Bounds on the magnetization curve of the mixed-spin (3/2, 1/2) Heisenberg antiferromagnet on a modulated square lattice, J = (1/2, 1)

Spins 3/2 (A sites) and 1/2 (B and C sites) sit on an infinite square lattice with a periodic pattern of couplings. Its 2D cell has four sites (A1, A2, B, C), and B(−1,0) is B shifted by (−1,0) cells. Each cell's eight bonds form two symmetry classes:
class 1, J₁ = 1/2: A1–B, A1–B(−1,0), A2–B, A2–B(−1,0) (making one-dimensional strands)
class 2, J₂ = 1: A1–C(0,−1), A1–C(−1,−1), A2–C, A2–C(−1,0) (making one-dimensional strands)
H = Σ J Sᵢ·Sⱼ − h Σ Sᶻᵢ counts each bond once, with ħ = 1. Bound the ground-state energy per site e at every h ≥ 0, and the field h* at which all spins become polarized.

Decimal bounds and ranges are rounded outwards (lower ends down, upper ends up). Gaps come from the rounded bounds.

Let c₁, c₂ be the mean of ⟨S·S⟩ over each class, and m that of ⟨Sᶻ⟩, which by site letter is m = (1/2)m(A) + (1/4)m(B) + (1/4)m(C). Then e = (1/2)c₁ + c₂ − hm. A piece with total spin T has Tᶻ ≤ T, so any rising line under its levels, plotted against T, is an operator inequality in Tᶻ. Averaged over the piece's symmetry copies, it holds for these means in any state. S₁, S₂, … are a piece's spins as listed, and a sum of spins shares its letter with its quantum number.

The bond B–A1 has levels −5/4, 3/4 at T = 1, 2, so c₁ ≥ max[−5/4, 2m(A) + 2m(B) − 13/4].
The bond C(0,−1)–A1 likewise gives c₂ ≥ max[−5/4, 2m(A) + 2m(C) − 13/4].
(a) On the four-arm star {C, A2, A1(0,1), A2(1,0), A1(1,1)}, K = S₂+S₃+S₄+S₅ and T = S₁+K give S₁·K = (1/2)T(T+1) − (1/2)K(K+1) − 3/8. Its lowest level for each T is −1, −3/2, −2, −5/2, −3, −7/2, 3 at T = 1/2, 3/2, 5/2, 7/2, 9/2, 11/2, 13/2, and Tᶻ averages to 4m(A) + m(C). So
  4c₂ ≥ max[−7/2, 26m(A) + (13/2)m(C) − 157/4].
(b) On the square {C(0,−1), C(−1,−1), A1, A2(0,−1)} (opposite corners first), K = S₁+S₂, L = S₃+S₄ and T = K+L give K·L = (1/2)T(T+1) − (1/2)L(L+1) − (1/2)K(K+1). Its lowest level for each T is −2, −3, −4, −1, 3 at T = 0, 1, 2, 3, 4, and Tᶻ averages to 2m(A) + 2m(C). So
  4c₂ ≥ max[−4, 6m(A) + 6m(C) − 10, 8m(A) + 8m(C) − 13].
(c) The four-arm star {B, A1, A2, A1(1,0), A2(1,0)} has the levels of (a), and Tᶻ averages to 4m(A) + m(B). So
  4c₁ ≥ max[−7/2, 26m(A) + (13/2)m(B) − 157/4].
(d) The square {B, C(0,−1), A1, A1(1,0)} (opposite corners first) has the levels of (b), and Tᶻ averages to 2m(A) + m(B) + m(C). So
  2c₁ + 2c₂ ≥ max[−4, 6m(A) + 3m(B) + 3m(C) − 10, 8m(A) + 4m(B) + 4m(C) − 13].

Minimizing e under these, with c₁ ≤ 3/4, c₂ ≤ 3/4, |m(A)| ≤ 3/2, |m(B)| ≤ 1/2 and |m(C)| ≤ 1/2, gives a broken line:
h | optimal c₁, c₂ | optimal m(A), m(B), m(C) | e ≥
0 to 3 | −7/8, −7/8 | 7/12, 1/2, 1/2 | −21/16 − (13/24)h
3 to 4 | −1/4, −7/8 | 1, 1/2, 1/12 | −1 − (31/48)h
4 to 115/19 | 25/36, −7/8 | 53/36, 1/2, −7/18 | −19/36 − (55/72)h
115/19 to 54/7 | 35/52, −1/4 | 19/13, 1/2, 1/26 | 9/104 − (45/52)h
above 54/7 | 3/4, 3/4 | 3/2, 1/2, 1/2 | 9/8 − h
As e is concave in h, and its slope is at least −1, only the corners need proof, each by a positive combination of the inequalities:
  h = 0: e = c₂ + (1/2)c₁ ≥ −7/8 − 7/16 = −21/16
  h = 3: e = (1/2)c₂ + (1/4)(2c₁ + 2c₂ − 6m(A) − 3m(B) − 3m(C)) ≥ −7/16 − 5/2 = −47/16
  h = 4: e = (1/2)(c₁ − 2m(A) − 2m(B)) + (1/3)c₂ + (1/3)(2c₂ − 3m(A) − 3m(C)) ≥ −13/8 − 7/24 − 5/3 = −43/12
  h = 115/19: e = (39/76)(−m(B)) + (1/2)(c₁ − 2m(A) − 2m(B)) + (1/76)(8c₂ − 52m(A) − 13m(C)) + (17/38)(2c₂ − 3m(A) − 3m(C)) ≥ −39/152 − 13/8 − 157/152 − 85/38 = −783/152
  h = 54/7: e = (13/14)(−m(B)) + (1/2)(c₁ − 2m(A) − 2m(B)) + (17/21)(c₂ − 2m(A) − 2m(C)) + (1/42)(8c₂ − 52m(A) − 13m(C)) ≥ −13/28 − 13/8 − 221/84 − 157/84 = −369/56

Trial states give upper bounds. In the cone state the spins have azimuth 0° at A1, 0° at A2, 180° at B, 180° at C in every cell, and one polar angle θ. So e ≤ −(9/8) sin²θ + (9/8) cos²θ − h cos θ, which is least at cos θ = (2/9)h, up to 1.
State 1 has A1 and A2 down and the rest up: c₁ = −3/4, c₂ = −3/4 and m = −1/2, so e ≤ −9/8 + (1/2)h.
State 2 has B and C down and the rest up: c₁ = −3/4, c₂ = −3/4 and m = 1/2, so e ≤ −9/8 − (1/2)h.
State 3 has C down and the rest up: c₁ = 3/4, c₂ = −3/4 and m = 3/4, so e ≤ −3/8 − (3/4)h.
State 4 has all spins up: c₁ = 3/4, c₂ = 3/4 and m = 1, so e ≤ 9/8 − h.

The pieces are added one at a time below. Gaps are relative to 1.125, the size of the trial energy at h = 0. The last column is what the inequalities allow once e is at most the trial energy, before that is rounded.
h | e ≥ from bonds | with (a) | with (b) | with (c) | with (d) | e ≤ | gap | m over its saturated value
0 | −1.875 | −1.500 | −1.500 | −1.313 | −1.313 | −1.125 (state 1) | 17% | ≤ 0.61
2 | −2.875 | −2.594 | −2.542 | −2.448 | −2.396 | −2.125 (state 2) | 24% | 0.40 to 0.73
4 | −3.875 | −3.688 | −3.584 | −3.584 | −3.584 | −3.375 (state 3) | 19% | 0.51 to 0.87
6 | −5.375 | −5.250 | −5.112 | −5.112 | −5.112 | −4.875 (state 4) | 21% | 0.64 to 1.00

Above h = 54/7 the lower bound equals the polarized state's energy, so h* ≤ 54/7. The cone is lower than that state up to h = 9/2. Small tilts εu, with u = −1, −1, 1, 5 on A1, A2, B, C, do better. As Σ(uᵢ − uⱼ)² is 16 and 144 by class, they change a cell's energy by ε²/2 times hΣSᵢuᵢ² − ΣJSᵢSⱼ(uᵢ − uⱼ)² = 16h − 114, which is negative for h < 57/8. So 7.125 ≤ h* ≤ 7.715.